Sturmian bounds for H₈⁷⁺ as a piece of the diamond lattice

Nuclei 1–8, each of charge 1, are fixed at (0,0,2), (0,2,0), (1,1,3), (1,3,1), (2,2,2), (2,4,0), (3,3,3) and (4,4,2), in units of 2/√3. An electron in ℝ³, at distances r₁, …, r₈ from them, has H = −½Δ − 1/r₁ − … − 1/r₈ in atomic units. We enclose its ground energy E.

Bounds are rounded outwards (lower ones down, upper ones up), and the ratios Mv/v up for E's lower bound and down for its upper one. Gaps and percentages of −E come from the printed bounds.

The point group Cs makes the sites within {1,8}, {2,6} and {3,7} equivalent. The table gives the distances Rᵢⱼ, the potential of the other charges Zⱼ, and ⟨H⟩ (rounded up) in each nucleus's own 1s orbital. Distances, overlaps and matrices are shown rounded, but used unrounded.
site | to 1 | to 2 | to 3 | to 4 | to 5 | to 6 | to 7 | to 8 | Σ Zⱼ/Rᵢⱼ | 1s energy
1 | 0 | 3.27 | 2 | 3.83 | 3.27 | 5.66 | 5.03 | 6.53 | 1.90 | −2.37
2 | 3.27 | 0 | 3.83 | 2 | 3.27 | 3.27 | 5.03 | 5.66 | 2.06 | −2.52
3 | 2 | 3.83 | 0 | 3.27 | 2 | 5.03 | 3.27 | 5.03 | 2.27 | −2.71
4 | 3.83 | 2 | 3.27 | 0 | 2 | 2 | 3.27 | 3.83 | 2.63 | −3.04
5 | 3.27 | 3.27 | 2 | 2 | 0 | 3.27 | 2 | 3.27 | 2.72 | −3.13
Site 5 gives E ≤ −3.13, and merging all 8 units of charge gives E ≥ −32.

In the inner product of −½Δ + k²/2, k/rᵢ = Σₙ Pᵢₙ/n, where Pᵢₙ projects on the n² Sturmians of shell n about site i (hydrogen orbitals, all with exponent k). So H ≥ −k²/2 exactly when K = Σ ZᵢPᵢₙ/n is at most k (Birman–Schwinger). Past shell N, replacing 1/n by 1/(N+1) raises K and gives a lower bound on E, while replacing it by 0 gives an upper bound. As Σₙ Pᵢₙ = 1, either leaves a finite matrix.

For N = 1, K ≤ 4 + ½Σ ZᵢPᵢ₁, and that sum's nonzero eigenvalues are those of Mᵢⱼ = S(Rᵢⱼ)Zⱼ, with the overlap S(R) = (1+kR)e^(−kR). For a positive v, the top one lies between the least and greatest (Mv)ᵢ/vᵢ (Collatz–Wielandt). At k = 4.6, S(2) = 0.0010 and the rest are under 0.0005. With v = 1 the greatest ratio is 1.004. So K ≤ 4 + 1.004/2 ≤ 4.6, and E ≥ −10.58.
For the upper bound, K ≥ Σ ZᵢPᵢ₁. At k = 1.5, S(2) = 0.199, S(3.27) = 0.044, S(3.83) = 0.022, S(5.03) = 0.0045, S(5.66) = 0.0020 and S(6.53) = 0.00060. Here are M, with its columns summed over equivalent sites, and a v:
M | 1,8 | 2,6 | 3,7 | 4 | 5 | v | Mv/v
1 | 1.001 | 0.046 | 0.204 | 0.022 | 0.044 | 2 | 1.538
2 | 0.046 | 1.044 | 0.026 | 0.199 | 0.044 | 3 | 1.505
3 | 0.204 | 0.026 | 1.044 | 0.044 | 0.199 | 3 | 1.611
4 | 0.043 | 0.398 | 0.088 | 1 | 0.199 | 5 | 1.508
5 | 0.088 | 0.088 | 0.398 | 0.199 | 1 | 5 | 1.526
So K reaches 1.505 ≥ 1.5, and E ≤ −1.125.

More shells, with k tuned, give these bounds in interval arithmetic. Only functions invariant under Cs are needed, as the ground state is positive.
N | functions | tail 8/(N+1) | lower | upper | gap/(−E) | time
1 | 5 | 4 | −10.2 | −1.1 | 276% | 60 ms
2 | 23 | 8/3 | −5.61 | −1.68 | 119% | 50 ms
3 | 62 | 2 | −4.04 | −2.23 | 55% | 60 ms
4 | 130 | 8/5 | −3.55 | −2.68 | 26% | 70 ms
6 | 385 | 8/7 | −3.35 | −3.19 | 4.8% | 0.3 s
8 | 852 | 8/9 | −3.326 | −3.290 | 1.1% | 1.2 s
10 | 1595 | 8/11 | −3.320 | −3.302 | 0.55% | 5.0 s
From N = 6 to 10 the gap falls like N^−4.3. The upper bound passes site 5's −3.13 by N = 6. An uncertified Ritz calculation in 380 Gaussians gives −3.313.

A cut only misprices the weight beyond it. Here, uncertified, are the N = 10 trial state's weights ⟨Pᵢₙ⟩ in percent, the Gaussians' ⟨1/rᵢ⟩ = −∂E/∂Zᵢ, and the same derivative of the N = 2 lower bound.
site | n=1 | 2 | 3 | 4 | 5 | 6 | 7 | n>7 | ⟨1/rᵢ⟩ | at N=2
1 | 0.3 | 1.5 | 6.2 | 16.5 | 27.3 | 26.8 | 13.8 | 7.6 | 0.302 | 1.14
2 | 1.4 | 5.5 | 16.0 | 27.2 | 25.7 | 14.4 | 5.4 | 4.4 | 0.381 | 1.20
3 | 3.7 | 10.2 | 22.4 | 30.2 | 21.0 | 7.6 | 2.3 | 2.6 | 0.455 | 1.35
4 | 20.4 | 26.9 | 25.8 | 18.3 | 6.3 | 0.9 | 0.5 | 0.9 | 0.746 | 1.65
5 | 32.6 | 33.6 | 20.5 | 9.6 | 2.6 | 0.3 | 0.2 | 0.6 | 0.911 | 1.83
So ⟨−½Δ⟩ ≈ −3.313 + 2×0.302 + 2×0.381 + 2×0.455 + 0.746 + 0.911 ≈ 0.62. Cutting only some sites from 8 shells to 2 drops the lower bound from −3.326 to −3.843 for {1,8} (16% of −E), −3.773 for {2,6} (14%), −3.688 for {3,7} (11%), −3.391 for {4} (2.0%) and −3.360 for {5} (1.0%).

Changing the charge of {4}, at N = 8:
charge | E
0.25 | [−2.900, −2.862]
0.5 | [−3.023, −2.986]
0.75 | [−3.160, −3.126]
1 | [−3.326, −3.290]
1.25 | [−3.552, −3.495]
1.5 | [−3.88, −3.75]
E is concave in it, with slope −⟨1/r₄⟩. So the chords from 1 to 0.5 and 1.25 prove 0.53 ≤ ⟨1/r₄⟩ ≤ 1.05.